Casimir bounds for spins 1 on a polyhedron of 6 quadrilaterals and 4 pentagons

All 14 sites have spin s = 1. H = Σ J Sᵢ·Sⱼ over 22 bonds:
J = 2 on 3–4, 4–5, 4–7, 5–6, 5–12, 6–7, 6–10, 7–8
J = 1 on 1–2, 1–9, 1–13, 2–3, 2–8, 9–14, 10–11, 11–12, 11–14, 13–14
J = −1 on 3–13, 8–9, 9–10, 12–13
Bound E₀, the lowest of its 4,782,969 energies, by splitting H into solvable pieces.

Bounds are rounded outwards (lower ones down, upper ones up). Gaps, the slack and its shares come from the printed numbers.

If H is a sum of pieces, E₀ is at least the sum of their lowest eigenvalues. S(A) sums the spins on the sites A, so S(A)² = Σ s(s+1) + 2Σ Sᵢ·Sⱼ. Two such spins of sizes a and b, coupled to c (written a ⊗ b → c), have S(A)·S(B) = [c(c+1) − a(a+1) − b(b+1)]/2. Images are under the 4 symmetries generated by (1 14)(2 11)(3 12)(4 5)(6 7)(8 10) and (1 14)(2 11)(3 10)(4 6)(5 7)(8 12)(9 13).

Minimizing each bond, E₀ ≥ −10×1×(1 + 1) − 8×2×1×(1 + 1) − 4×1×1 = −56. That would need S₁·S(2,9,13) = −3×2 = −6, below its minimum −4.

A star is a site with some of its neighbours. A linear program shares the couplings among stars:
  S₁·S(2,9,13) ≥ −1×(3 + 1) = −4; likewise S₁₄·S(9,11,13)
  S₄·S(3,5,7) ≥ −1×(3 + 1) = −4; likewise S₅·S(4,6,12), S₆·S(5,7,10) and S₇·S(4,6,8)
  S₃·S(2,4) ≥ −1×(2 + 1) = −3; likewise S₈·S(2,7), S₁₀·S(6,11) and S₁₂·S(5,11)
  −S₃·S₁₃ ≥ −1×1 = −1; likewise S₈·S₉, S₉·S₁₀ and S₁₂·S₁₃
Pairs in several pieces get their full J: 2×1 = 2 on 3–4, 4–5, 4–7 (and pairs equivalent by symmetry). So E₀ ≥ −2×4 − 4×4 − 4×3 − 4×1 = −40. Bicliques such as S(1,3)·S(2,13) gain nothing.

Any state's mean energy bounds E₀ from above. A collinear state with 2, 3, 5, 7, 9, 10, 11, 13 down frustrates 2–3, 8–9, 10–11, 12–13 and gives −8×2 − 10×1 + 4×1 = −22. In a coupled state Sᵢ acts as gᵢS(A) (projection theorem), with g = 1 at first. Joining A to B adds the energy K times the product S(A)·S(B), where K = Σ J gᵢgⱼ over the bonds between them:
  Align S(3,7,10) to 3: g = 1/3.
  Align S(4,6,12) to 3: g = 1/3.
  Align S(9,11,13) to 3: g = 1/3.
  S(4,6,12) with S₅, 3 ⊗ 1 → 2: product (6 − 12 − 2)/2 = −4, K = 3×2×(1/3) = 2, energy −8; g scales by (12 − 4)/6 = 4/3 and −1/3.
  S(4,5,6,12) with S₈, 2 ⊗ 1 → 3: product (12 − 6 − 2)/2 = 2, K = 0, energy 0; g scales by (6 + 2)/12 = 2/3 and 1/3.
  S(9,11,13) with S₁₄, 3 ⊗ 1 → 2: product (6 − 12 − 2)/2 = −4, K = 3×1×(1/3) = 1, energy −4; g scales by (12 − 4)/6 = 4/3 and −1/3.
  S₂ with S(9,11,13,14), 1 ⊗ 2 → 3: product (12 − 2 − 6)/2 = 2, K = 0, energy 0; g scales by (2 + 2)/12 = 1/3 and 2/3.
  S₁ with S(2,9,11,13,14), 1 ⊗ 3 → 2: product (6 − 2 − 12)/2 = −4, K = 1×(1/3) + 2×1×(8/27) = 25/27, energy −100/27.
  S(3,7,10) with S(4,5,6,8,12), 3 ⊗ 3 → 0: product (0 − 12 − 12)/2 = −12, K = 4×2×(8/27)×(1/3) + 2×(1/3)×(1/3) = 82/81, energy −328/27.
So E₀ ≤ −8 − 4 − 100/27 − 328/27 = −752/27, with S = 2 carried by S(1,2,9,11,13,14).

method | certified E₀ | relative gap to −30.573
22 bonds | ≥ −56.000 | 83%
+ 70 stars | ≥ −40.000 | 31%
+ 6 bicliques | ≥ −40.000 | 31%
+ mixtures of S(A)², S(B)², S(A)·S(B) on pairs, ≤ 6 connected sites, stars or bicliques (0.3 s) | ≥ −36.254 | 19%
SDP, ⟨O†O⟩ ≥ 0 for O linear in the spins (29 moments, <0.1 s) | ≥ −45.455 | 49%
SDP, O quadratic (1137 moments, 2 s) | ≥ −31.849 | 4.2%
collinear | ≤ −22.000 | 28%
coupled | ≤ −27.851 | 8.9%
matrix-product state (80 multiplets kept, S = 0, 2 s) | ≤ −30.573 | 0

Uncertified ⟨Sᵢ·Sⱼ⟩, averaged over images, in the matrix-product state (coupled state in brackets): −0.163 (−1.333) on 1–2, −1.434 (−1.259) on 1–9, −1.135 (0.000) on 2–3, −1.302 (−1.259) on 3–4, 0.170 (0.000) on 3–13, −1.173 (−1.259) on 4–5, −1.044 (−1.259) on 4–7. The last split's slack, −30.573 + 40 = 9.427, divides among its pieces by how far their means in that state (from unrounded correlations) exceed their minima:
piece | mean | minimum | share with images
−S₃·S₁₃ | −0.17 | −1 | 35%
S₃·S(2,4) | −2.44 | −3 | 24%
S₁·S(2,9,13) | −3.03 | −4 | 21%
S₄·S(3,5,7) | −3.52 | −4 | 20%